Which occupied and virtual blocks of T1 and T2 matter: one C–H σ bond and two Si–C π bonds of the molecule C=[SiH]C=[SiH2]

The molecule C₂H₆Si₂ (SMILES C=[SiH]C=[SiH2], with its heavy atoms numbered from the left). Bond lengths in Å: C1–Si2, C3–Si4 1.76; C1–H5 1.08. We keep 6 electrons in 6 localized RHF/6-31G orbitals, and freeze the other 40. Filled in the mean field: 1 = σ(C1–H5), 2 = π(C3–Si4), 3 = π(C1–Si2). Empty: 4 = π*(C3–Si4), 5 = π*(C1–Si2), 6 = σ*(C1–H5).

H = Σ h_pq E_pq + ½ Σ (pq|rs)(E_pq E_rs − δ_qr E_ps), where E_pq = a_p†a_q + b_p†b_q, and a and b annihilate up and down electrons. Our bounds are for this finite model, defined by these rounded integrals, with h_pq = h_qp, (pq|rs) = (qp|rs) = (rs|pq) and all others zero. Repulsion integrals under 5 were replaced by their mean field. All energies are in millihartree.
h11 = −2297, h22 = −1280, h33 = −1694, h44 = −1018, h55 = −1442, h66 = −1395, h16 = −147, h23 = −30, h24 = −172, h25 = 51, h34 = 88, h35 = −241, h45 = 71
(11|11) = 681, (11|22) = 125, (11|33) = 364, (11|44) = 119, (11|55) = 330, (11|66) = 639, (22|22) = 365, (22|33) = 166, (22|44) = 347, (22|55) = 201, (22|66) = 125, (33|33) = 371, (33|44) = 153, (33|55) = 349, (33|66) = 358, (44|44) = 360, (44|55) = 182, (44|66) = 118, (55|55) = 358, (55|66) = 326, (66|66) = 649
(13|13) = 23, (15|15) = 20, (16|16) = 156, (23|23) = 5, (24|24) = 105, (25|25) = 17, (34|34) = 8, (35|35) = 104, (36|36) = 13, (45|45) = 13, (56|56) = 14
(11|23) = −6, (11|24) = 22, (11|25) = −26, (11|34) = −40, (11|35) = 129, (11|45) = −26, (22|16) = 13, (22|24) = 66, (22|25) = 40, (22|34) = 18, (22|35) = −32, (22|45) = 33, (33|16) = 68, (33|23) = 5, (33|24) = 31, (33|25) = −27, (33|34) = −32, (33|35) = 66, (33|45) = −16, (44|16) = 12, (44|24) = 34, (44|25) = 41, (44|34) = 22, (44|35) = −24, (44|45) = 28, (55|16) = 66, (55|23) = 11, (55|24) = 45, (55|25) = −24, (55|34) = −25, (55|35) = 32, (55|45) = −7, (66|16) = −18, (66|23) = −6, (66|24) = 22, (66|25) = −25, (66|34) = −39, (66|35) = 128, (66|45) = −26
(13|15) = 21, (13|36) = 15, (13|56) = 15, (15|36) = 14, (15|56) = 15, (16|24) = 5, (16|25) = −6, (16|34) = −10, (16|35) = 41, (16|45) = −8, (23|24) = 11, (23|35) = −14, (24|25) = 14, (24|34) = −7, (24|35) = −5, (24|45) = 27, (25|34) = 6, (25|45) = 11, (34|35) = −18, (35|45) = −17, (36|56) = 13

We want the energy E of the lowest singlet to within 0.3, using only some blocks of the three-index conditions. A block takes each factor from one class of the mean field's orbitals: occupied (o), {1,2,3}; virtual (v), {4,5,6}. The variational 2-RDM (two-electron reduced density matrix) lower bound, or bootstrap, is a semidefinite program. Its unknowns are the one- and two-body moments (expectation values), and it minimizes ⟨H⟩ under conditions that the true state meets. The moments that it finds, the minimizer, need not be those of any state. They can be taken real, and averaged over spin rotations and the changes of orbitals' signs that leave H unchanged. We start with the sum rules ⟨N⟩ = 6, ⟨E_pq N⟩ = 6⟨E_pq⟩ and ⟨S²⟩ = 0, and with ⟨O†O⟩ ≥ 0 for every O that removes two electrons (the P condition), adds two (Q) or moves one (G). At each step we try further conditions, shortlist them, and from that list keep the cheapest that meets the target, or else the cheapest that gains at least two thirds as much as the best. A new block can be a matrix of its own, or share one with other blocks, which adds the entries between them. If it joins the last matrix that we kept, we count only the rise in cost.

For orbital 1, say, α1 = a1†a1, β1 = b1†b1, α1′ = 1 − α1, n1 = E11, m1 = 2 − n1, S1 is its spin, and z1 and d1 project on zero and double occupation. A configuration lists the number of electrons in each orbital. The upper bound comes from a trial state, here the lowest singlet eigenvector, at −6630.432. Its main configurations, with their weights rounded down, are 222000 87.8%, 202200 4.8%, 220020 4.3%, 220110 0.68%, 022002 0.65%, 211110 0.28%. Numbers are computed in floating point unless they are called proved. Proved bounds are rounded outwards. Unproved energies and gains can be off by 1 in their last digit, as we round them so that they add up. Working uses the printed numbers, an expectation value given without working uses the unrounded moments, and a 0 may be a small number rounded.

Step 1. P, Q and G give −6634.100, which leaves a gap of 3.668. We show a few of the moments, rounded, in units of 10⁻⁴. We mostly pick ones that differ a lot from the trial state's, or that a test below depends on.
moment | meaning | trial state | minimizer
m1n6 | holes in σ(C1–H5) times electrons in σ*(C1–H5) | 324 | 380
m2m3 | holes in π(C3–Si4) times holes in π(C1–Si2) | 174 | 596
m2n5 | holes in π(C3–Si4) times electrons in π*(C1–Si2) | 163 | 569
n5n6 | electrons in π*(C1–Si2) times electrons in σ*(C1–H5) | 42 | 145
E61² | a pair from σ(C1–H5) to σ*(C1–H5) | −1718 | −1824
E23E54 | electrons from π(C1–Si2) to π(C3–Si4) and from π*(C3–Si4) to π*(C1–Si2) | −399 | −540
E53E24 | electrons from π(C1–Si2) to π*(C1–Si2) and from π*(C3–Si4) to π(C3–Si4) | −83 | −253
Against the trial state, the minimizer changes the terms of H that move no electrons by +3.31. Among the others, it saves most on moving a pair from σ(C1–H5) to σ*(C1–H5) (−1.65), then a pair from π(C3–Si4) to π*(C1–Si2) (−1.31), then two electrons from σ(C1–H5) and π(C1–Si2) to π*(C1–Si2) and σ*(C1–H5) (−1.31).
With K = n4 + n5 + n6 electrons excited, ⟨K(K − 1)⟩/⟨K⟩ would be 1 for double excitations alone. It is 1.11 in the trial state and 1.71 in the minimizer, whose excitations come in larger bunches.

To find the numbered tests, we scan thousands of simple three-index inequalities at the minimizer, and pick a few that it breaks, favouring short ones with a large estimated gain.

Erdahl's T2 condition is ⟨O†O + OO†⟩ ≥ 0 for any sum O of products of a creator followed by two annihilators. The three-body terms cancel.
(1) This tests the amplitude for moving two electrons from π(C1–Si2) and π*(C3–Si4) to π(C3–Si4) and π*(C1–Si2) with the T2 operators u = b2†a2a4, v = b5†a4a5 and w = b3†a2a5, writing (u,v) for ⟨u†v + vu†⟩.
(u,u) = ⟨α2β2′α4 + α2′β2α4′⟩ = ⟨½ m2 − z2 + ⅔ S2·S4⟩ = ½(1146) − 548 + ⅔(−6) = 21
(v,v) = ⟨α4α5β5′ + α4′α5′β5⟩ = ⟨½ n5 − d5 + ⅔ S4·S5⟩ = ½(1141) − 519 + ⅔(−56) ≈ 14.2
(w,w) = ⟨α2β3′α5 + α2′β3α5′⟩ = ⟨½ m2 − ¼ m2m3 − ¼ m2n5 + ¼ m3n5 + ⅓ S2·S3 + ⅓ S2·S5 + ⅓ S3·S5⟩ = ½(1146) − ¼(596) − ¼(569) + ¼(2225) + ⅓(−23) + ⅓(−13) + ⅓(−8) ≈ 823
(u,v) = ⟨a2†b5†b2a5⟩ = ⟨−⅔ S2·S5⟩ = −⅔(−13) ≈ 8.7
(u,w) = ⟨−a5†b2†b3a4⟩ = ⟨−⅓ E23E54 − ⅙ E53E24⟩ = −⅓(−540) − ⅙(−253) ≈ 222
(v,w) = ⟨−a2†b5†b3a4⟩ = ⟨−⅙ E23E54 − ⅓ E53E24⟩ = −⅙(−540) − ⅓(−253) ≈ 174
For O = 3u + 2v − w, (O,O) = 9(21) + 4(14.2) + 823 + 12(8.7) − 6(222) − 4(174) ≈ −855, which is impossible. The trial state gives 419.

(2) This tests the amplitude for moving two electrons from σ(C1–H5) and π*(C1–Si2) to π(C1–Si2) and σ*(C1–H5) with the T2 operators u = E56a1, v = E31a1 and w = E36a6.
(u,u) = ⟨n6 + ½ m1n5 − ½ m1n6 − ½ n5n6 − 2 S5·S6⟩ = 196 + ½(102) − ½(380) − ½(145) − 2(−6) = −3.5, which is already impossible
(v,v) = ⟨½ m3 + z1 − ½ m1m3⟩ = ½(1253) + 93 − ½(103) = 668
(w,w) = ⟨1 − ½ m3 − n6 + d6 + ½ m3n6⟩ = 10000 − ½(1253) − 196 + 92 + ½(152) = 9345.5
(u,v) = ⟨½ E31E65⟩ = ½(−381) = −190.5
(u,w) = ⟨−½ E51E63 − ½ E61E53⟩ = −½(−476) − ½(−749) = 612.5
(v,w) = ⟨½ E61²⟩ = ½(−1824) = −912
For O = 20u + 4v − w, (O,O) = 400(−3.5) + 16(668) + 9345.5 + 160(−190.5) − 40(612.5) − 8(−912) = −29050.5, which is impossible. The trial state gives 3923.

T1 is like T2, but for products of three annihilators.
A condition's cost is its number of Lagrange multipliers: one for an equation or inequality, and r(r + 1)/2 for each spin block with r rows, which makes 2034 for P, Q and G. Its least eigenvalue is that of its matrix at the current minimizer, in the moments' units, with a row for each distinct product of operators. Its gain is the rise in the bound when we add it and solve again.
condition | cost | least eigenvalue | gain
T1 on ooo | 37 | 8938 | 0.000
T1 on oov | 423 | −75 | 1.300
T1 on ovv | 423 | −89 | 0.984
T1 on vvv | 37 | 8934 | 0.000
T2 on o†oo | 423 | −5.5 | 0.063
T2 on o†ov | 1863 | −109 | 1.104
T2 on o†vv | 423 | 8909 | 0.000
T2 on v†oo | 423 | 8912 | 0.000
T2 on v†ov | 1863 | −97 | 1.205
T2 on v†vv | 423 | −4.7 | 0.021
We keep T1 on oov, and the gap falls to 2.368.

Step 2.
moment | meaning | trial state | minimizer
z1 | σ(C1–H5) empty | 76 | 86
m1m3 | holes in σ(C1–H5) times holes in π(C1–Si2) | 45 | 128
m2n5 | holes in π(C3–Si4) times electrons in π*(C1–Si2) | 163 | 621
n4n5 | electrons in π*(C3–Si4) times electrons in π*(C1–Si2) | 220 | 689
E51E63 | electrons from σ(C1–H5) to π*(C1–Si2) and from π(C1–Si2) to σ*(C1–H5) | −251 | −454
⟨K(K − 1)⟩/⟨K⟩ is 1.72, against 1.11 in the trial state.

(3) This tests the spins and occupations of σ(C1–H5), π(C1–Si2) and σ*(C1–H5) with the T2 operators u = b1†a1a3 and v = b6†a3a6.
(u,u) = ⟨α1β1′α3 + α1′β1α3′⟩ = ⟨½ m1 − z1 + ⅔ S1·S3⟩ = ½(190) − 86 + ⅔(−22) ≈ −5.7, which is already impossible
(v,v) = ⟨α3α6β6′ + α3′α6′β6⟩ = ⟨½ n6 − d6 + ⅔ S3·S6⟩ = ½(181) − 79 + ⅔(3) = 13.5
(u,v) = ⟨a1†b6†b1a6⟩ = ⟨−⅔ S1·S6⟩ = −⅔(−7) ≈ 4.7
For O = 3u − v, (O,O) = 9(−5.7) + 13.5 − 6(4.7) = −66, which is impossible. The trial state gives 3.2.

(4) This tests the amplitude for moving two electrons from σ(C1–H5) and π*(C1–Si2) to π(C1–Si2) and σ*(C1–H5) with the T2 operators u = E31a6, v = E56a6 and w = E51a1.
(u,u) = ⟨m1 − ½ m1m3 − ½ m1n6 + ½ m3n6 − 2 S1·S3⟩ = 48
(v,v) = ⟨½ n5 + d6 − ½ n5n6⟩ = 593
(w,w) = ⟨1 − m1 − ½ n5 + z1 + ½ m1n5⟩ = 9393
(u,v) = ⟨½ E31E65⟩ = −187
(u,w) = ⟨−½ E51E63 − ½ E61E53⟩ = 616
(v,w) = ⟨½ E61²⟩ = −869
For O = 20u + 5v − w, (O,O) = 400(48) + 25(593) + 9393 + 200(−187) − 40(616) − 10(−869) = −9932, which is impossible. The trial state gives 4978.

From here on we list a block on its own only if its least eigenvalue is negative, and among the six lowest for single blocks. We try only a few shared matrices: up to five that add a block to the last matrix that we kept and, from step 3, up to two that pair new blocks of the other type, T1 or T2. Where there are more to choose from, we compare their least eigenvalues, and favour low ones. We solve with 12 conditions, and list 7.
condition | cost | least eigenvalue | gain
T1 on ovv | 423 | −23 | 0.340
T2 on o†oo | 423 | −5.7 | 0.137
T2 on o†ov | 1863 | −23 | 0.413
T2 on v†ov | 1863 | −14 | 0.310
T1 on oov and ooo in one matrix | 262 | −19 | 0.123
T1 on oov and ovv in one matrix | 1233 | −54 | 1.283
T1 on oov and vvv in one matrix | 262 | −46 | 0.547
The last addition has raised the gain of T2 on o†oo from 0.063 to 0.137. We keep T1 on oov and ovv in one matrix, and the gap falls to 1.085.

Step 3.
moment | meaning | trial state | minimizer
n4 | electrons in π*(C3–Si4) | 1223 | 1242
m1m2 | holes in σ(C1–H5) times holes in π(C3–Si4) | 21 | 256
m1n4 | holes in σ(C1–H5) times electrons in π*(C3–Si4) | 23 | 267
E31E65 | electrons from σ(C1–H5) to π(C1–Si2) and from π*(C1–Si2) to σ*(C1–H5) | −288 | −344
E51E63 | electrons from σ(C1–H5) to π*(C1–Si2) and from π(C1–Si2) to σ*(C1–H5) | −251 | −395
⟨K(K − 1)⟩/⟨K⟩ is 1.37, against 1.11 in the trial state.

(5) This tests the amplitude for moving a pair from π(C3–Si4) to π*(C3–Si4) with the T2 operators u = E12a2 and v = E14a4.
(u,u) = ⟨½ m1 + z2 − ½ m1m2⟩ = ½(182) + 527 − ½(256) = 490
(v,v) = ⟨1 − ½ m1 − n4 + d4 + ½ m1n4⟩ = 10000 − ½(182) − 1242 + 557 + ½(267) = 9357.5
(u,v) = ⟨½ E42²⟩ = ½(−4403) = −2201.5
For O = 4u + v, (O,O) = 16(490) + 9357.5 + 8(−2201.5) = −414.5, which is impossible. The trial state gives 1262.

(6) This tests the amplitude for moving two electrons from σ(C1–H5) and π*(C1–Si2) to π(C1–Si2) and σ*(C1–H5) with the T2 operators u = b1†a1a6, v = b3†a1a5 and w = b2†a1a4.
(u,u) = ⟨α1β1′α6 + α1′β1α6′⟩ = ⟨½ m1 − z1 + ⅔ S1·S6⟩ = 9
(v,v) = ⟨α1β3′α5 + α1′β3α5′⟩ = ⟨½ m1 − ¼ m1m3 − ¼ m1n5 + ¼ m3n5 + ⅓ S1·S3 + ⅓ S1·S5 + ⅓ S3·S5⟩ = 574
(w,w) = ⟨α1β2′α4 + α1′β2α4′⟩ = ⟨½ m1 − ¼ m1m2 − ¼ m1n4 + ¼ m2n4 + ⅓ S1·S2 + ⅓ S1·S4 + ⅓ S2·S4⟩ = 509
(u,v) = ⟨−a6†b3†b1a5⟩ = ⟨−⅓ E31E65 − ⅙ E61E35⟩ = 75
(u,w) = ⟨−a6†b2†b1a4⟩ = ⟨−⅓ E21E64 − ⅙ E61E24⟩ = −1
(v,w) = ⟨−a5†b2†b3a4⟩ = ⟨−⅓ E23E54 − ⅙ E53E24⟩ = 170
For O = 20u − 3v + w, (O,O) = 400(9) + 9(574) + 509 − 120(75) + 40(−1) − 6(170) = −785, which is impossible. The trial state gives 1209.

We solve with 12 conditions, and list 6.
condition | cost | least eigenvalue | gain
T2 on o†ov | 1863 | −2.6 | 0.067
T2 on v†ov | 1863 | −2.8 | 0.062
T1 on oov, ovv and ooo in one matrix | 487 | −36 | 0.555
T1 on oov, ovv and vvv in one matrix | 487 | −46 | 0.543
T2 on o†ov and v†oo in one matrix | 3987 | −42 | 0.328
T2 on o†oo and o†vv in one matrix | 1656 | −40 | 0.007
We keep T1 on oov, ovv and ooo in one matrix, and the gap falls to 0.530.

Step 4. The unit is now 10⁻⁵.
moment | meaning | trial state | minimizer
m1n4 | holes in σ(C1–H5) times electrons in π*(C3–Si4) | 233 | 1821
m1n6 | holes in σ(C1–H5) times electrons in σ*(C1–H5) | 3237 | 3313
n4n6 | electrons in π*(C3–Si4) times electrons in σ*(C1–H5) | 230 | 1775
n5n6 | electrons in π*(C1–Si2) times electrons in σ*(C1–H5) | 422 | 491
E61E53 | electrons from σ(C1–H5) to σ*(C1–H5) and from π(C1–Si2) to π*(C1–Si2) | −6667 | −7279
Against the trial state, the minimizer changes the terms of H that move no electrons by +0.92. Among the others, it saves most on moving two electrons from σ(C1–H5) and π(C1–Si2) to π*(C1–Si2) and σ*(C1–H5) (−0.66).

(7) This tests the amplitude for moving two electrons from π(C1–Si2) and π*(C1–Si2) to σ(C1–H5) and σ*(C1–H5) with the T2 operators u = b5†a1a6 and v = b6†a3a6.
(u,u) = ⟨α1β5′α6 + α1′β5α6′⟩ = ⟨½ n6 + ¼ m1n5 − ¼ m1n6 − ¼ n5n6 + ⅓ S1·S5 + ⅓ S1·S6 + ⅓ S5·S6⟩ = ½(1785) + ¼(526) − ¼(3313) − ¼(491) + ⅓(55) + ⅓(−81) + ⅓(−191) ≈ 0.7
(v,v) = ⟨α3α6β6′ + α3′α6′β6⟩ = ⟨½ n6 − d6 + ⅔ S3·S6⟩ = ½(1785) − 754 + ⅔(44) ≈ 168
(u,v) = ⟨−a1†b6†b5a3⟩ = ⟨−⅓ E13E65 − ⅙ E63E15⟩ = −⅓(−145) − ⅙(41) = 41.5
For O = 4u − v, (O,O) = 16(0.7) + 168 − 8(41.5) ≈ −153, which is impossible. The trial state gives 56.

We solve with 10 conditions, and list 4.
condition | cost | least eigenvalue | gain
T2 on v†ov | 1863 | −12 | 0.029
T1 on oov, ovv, ooo and vvv in one matrix | 552 | −54 | 0.140
T2 on o†vv and v†ov in one matrix | 3987 | −53 | 0.065
T2 on o†ov and v†vv in one matrix | 3987 | −18 | 0.019
We keep T1 on oov, ovv, ooo and vvv in one matrix, and the gap falls to 0.390.

Step 5. The unit is now 10⁻⁴.
moment | meaning | trial state | minimizer
m1m2 | holes in σ(C1–H5) times holes in π(C3–Si4) | 21 | 153
m1n4 | holes in σ(C1–H5) times electrons in π*(C3–Si4) | 23 | 165
n4n6 | electrons in π*(C3–Si4) times electrons in σ*(C1–H5) | 23 | 159
E52E43 | electrons from π(C3–Si4) to π*(C1–Si2) and from π(C1–Si2) to π*(C3–Si4) | −1039 | −1118
E61E53 | electrons from σ(C1–H5) to σ*(C1–H5) and from π(C1–Si2) to π*(C1–Si2) | −667 | −726

We solve with 8 conditions, and list 4.
condition | cost | least eigenvalue | gain
T2 on o†ov | 1863 | −0.14 | 0.001
T2 on v†ov | 1863 | −0.17 | 0.002
T2 on o†vv and v†ov in one matrix | 3987 | −3.2 | 0.015
T2 on o†ov and v†oo in one matrix | 3987 | −1.5 | 0.009
The last addition has cut the gain of T2 on v†ov from 0.029 to 0.002. We keep T2 on o†vv and v†ov in one matrix, and the gap falls to 0.375.

Step 6.
moment | meaning | trial state | minimizer
m1m2 | holes in σ(C1–H5) times holes in π(C3–Si4) | 21 | 97
m1n4 | holes in σ(C1–H5) times electrons in π*(C3–Si4) | 23 | 105
n4n6 | electrons in π*(C3–Si4) times electrons in σ*(C1–H5) | 23 | 101
E52E43 | electrons from π(C3–Si4) to π*(C1–Si2) and from π(C1–Si2) to π*(C3–Si4) | −1039 | −1109
E61E53 | electrons from σ(C1–H5) to σ*(C1–H5) and from π(C1–Si2) to π*(C1–Si2) | −667 | −727

We solve with 8 conditions, and list 4.
condition | cost | least eigenvalue | gain
T2 on o†vv, v†ov and o†oo in one matrix | 2934 | −1.6 | 0.029
T2 on o†vv, v†ov and o†ov in one matrix | 7209 | −4.9 | 0.103
T2 on o†vv, v†ov and v†oo in one matrix | 2934 | −0.60 | 0.004
T2 on o†vv, v†ov and v†vv in one matrix | 2934 | −0.57 | 0.010
We keep T2 on o†vv, v†ov and o†ov in one matrix, and the gap falls to 0.272.

T2′ extends T2 by letting each of its two squares add its own single annihilators, on any of the same orbitals, to O.
These six additions cost 13891, and meet the target. Leaving out each matrix in turn would lose 0.257 and 0.118. For comparison, P, Q and G would leave 0.390 with all of T1 at a cost of 2695, or 0.032 with all of T2′ at a cost of 30201.

For the conditions that we kept, the Lagrange multipliers write H as a constant plus terms with nonnegative expectation values (a sum-of-squares certificate, too long to print). Rounding them and the trial state, checking in exact arithmetic and rounding the result outwards proves −6630.704 ≤ E ≤ −6630.431.
Evaluating the certificate in the trial state shows where the remaining gap is, rounded so as to add up: 0.038 in P, 0.017 in Q, 0.094 in G, 0.046 in T1 on oov, ovv, ooo and vvv in one matrix and 0.077 in T2 on o†vv, v†ov and o†ov in one matrix.